Temple's inequality for a quadratic-plus-quartic potential in three dimensions

(a) A particle in three dimensions has H = −∇² + V with V = r⁴ + r²/4 (ħ²/2m = 1). E₀ is its lowest energy with angular momentum ℓ = 2. Enclose E₀ from the mean and variance of H in simple states, with a proved bound on the next level.
(b) As in (a), with ℓ = 3.

Bounds are rounded outwards (lower ones down, upper ones up), ρ is rounded down, and energy variances are rounded up. Gaps and percentages come from the rounded numbers as printed.

(a) Writing ψ = r²Yf(r), with Y a spherical harmonic, makes f a radial function in 7 dimensions, with ∇²f = f″ + 6f′/r and weight r⁶.

Let E₁ be the next level in this sector. The harmonic potential V₀ = 4r² has levels eₙ = 2(4n + 7). Since
  V − V₀ + 225/64 = r⁴ − 15r²/4 + 225/64 = (r² − 15/8)² ≥ 0
min–max gives E₁ ≥ 22 − 225/64 = 1183/64.

If E₁ ≥ ρ, then (H − E₀)(H − ρ) ≥ 0, so a state of mean energy η < ρ and variance σ² gives Temple's bounds η − σ²/(ρ − η) ≤ E₀ ≤ η. Take ρ = 55/3.

For f = φ = e^(−9r²/8), (H − 63/4)f = (r⁴ − 77r²/16)φ. Averaging over the normalized φ², ⟨rⁿ⁺²⟩/⟨rⁿ⟩ = 2(n + 7)/9, so ⟨r²⟩ = 14/9, ⟨r⁴⟩ = 28/9, ⟨r⁶⟩ = 616/81 and ⟨r⁸⟩ = 16016/729. Then
  (f, (H − 63/4)f) = ⟨r⁴ − 77r²/16⟩ = 28/9 − 539/72 = −35/8
  ‖(H − 63/4)f‖² = ⟨r⁸ − 77r⁶/8 + 5929r⁴/256⟩ = 16016/729 − 5929/81 + 41503/576 = 971663/46656
so η = 63/4 − 35/8 = 91/8 and σ² = 971663/46656 − (35/8)² < 1.69. Thus E₀ ≥ 91/8 − 1.69/(55/3 − 91/8) > 11.132.

So 11.132 ≤ E₀ ≤ 11.375, a gap of 2.2% of the height above the bottom of the well. Numerically (uncertified) E₀ ≈ 11.2655. On the same scale the lower bound misses it by 1.2%, and the upper by 0.97%. With the numerical E₁ ≈ 21.19 for ρ, this state would give about 11.2028 (uncertified).

(b) Writing ψ = r³Yf(r), with Y a spherical harmonic, makes f a radial function in 9 dimensions, with ∇²f = f″ + 8f′/r and weight r⁸.

The harmonic potential V₀ = 25r²/4 has levels eₙ = (5/2)(4n + 9). Since
  V − V₀ + 9 = r⁴ − 6r² + 9 = (r² − 3)² ≥ 0
min–max gives E₁ ≥ 65/2 − 9 = 47/2.

Take ρ = 47/2.

For f = φ = e^(−9r²/8), (H − 81/4)f = (r⁴ − 77r²/16)φ. Averaging over the normalized φ², ⟨rⁿ⁺²⟩/⟨rⁿ⟩ = 2(n + 9)/9, so ⟨r²⟩ = 2, ⟨r⁴⟩ = 44/9, ⟨r⁶⟩ = 1144/81 and ⟨r⁸⟩ = 11440/243. Then
  (f, (H − 81/4)f) = ⟨r⁴ − 77r²/16⟩ = 44/9 − 77/8 = −341/72
  ‖(H − 81/4)f‖² = ⟨r⁸ − 77r⁶/8 + 5929r⁴/256⟩ = 11440/243 − 11011/81 + 65219/576 = 378961/15552
so η = 81/4 − 341/72 = 1117/72 and σ² = 378961/15552 − (341/72)² < 1.94. Thus E₀ ≥ 1117/72 − 1.94/(47/2 − 1117/72) > 15.270.

So 15.270 ≤ E₀ ≤ 15.514, a gap of 1.6% of the height above the bottom of the well. Numerically (uncertified) E₀ ≈ 15.4314. On the same scale the lower bound misses it by 1.0%, and the upper by 0.54%. With the numerical E₁ ≈ 26.09 for ρ, this state would give about 15.3305 (uncertified).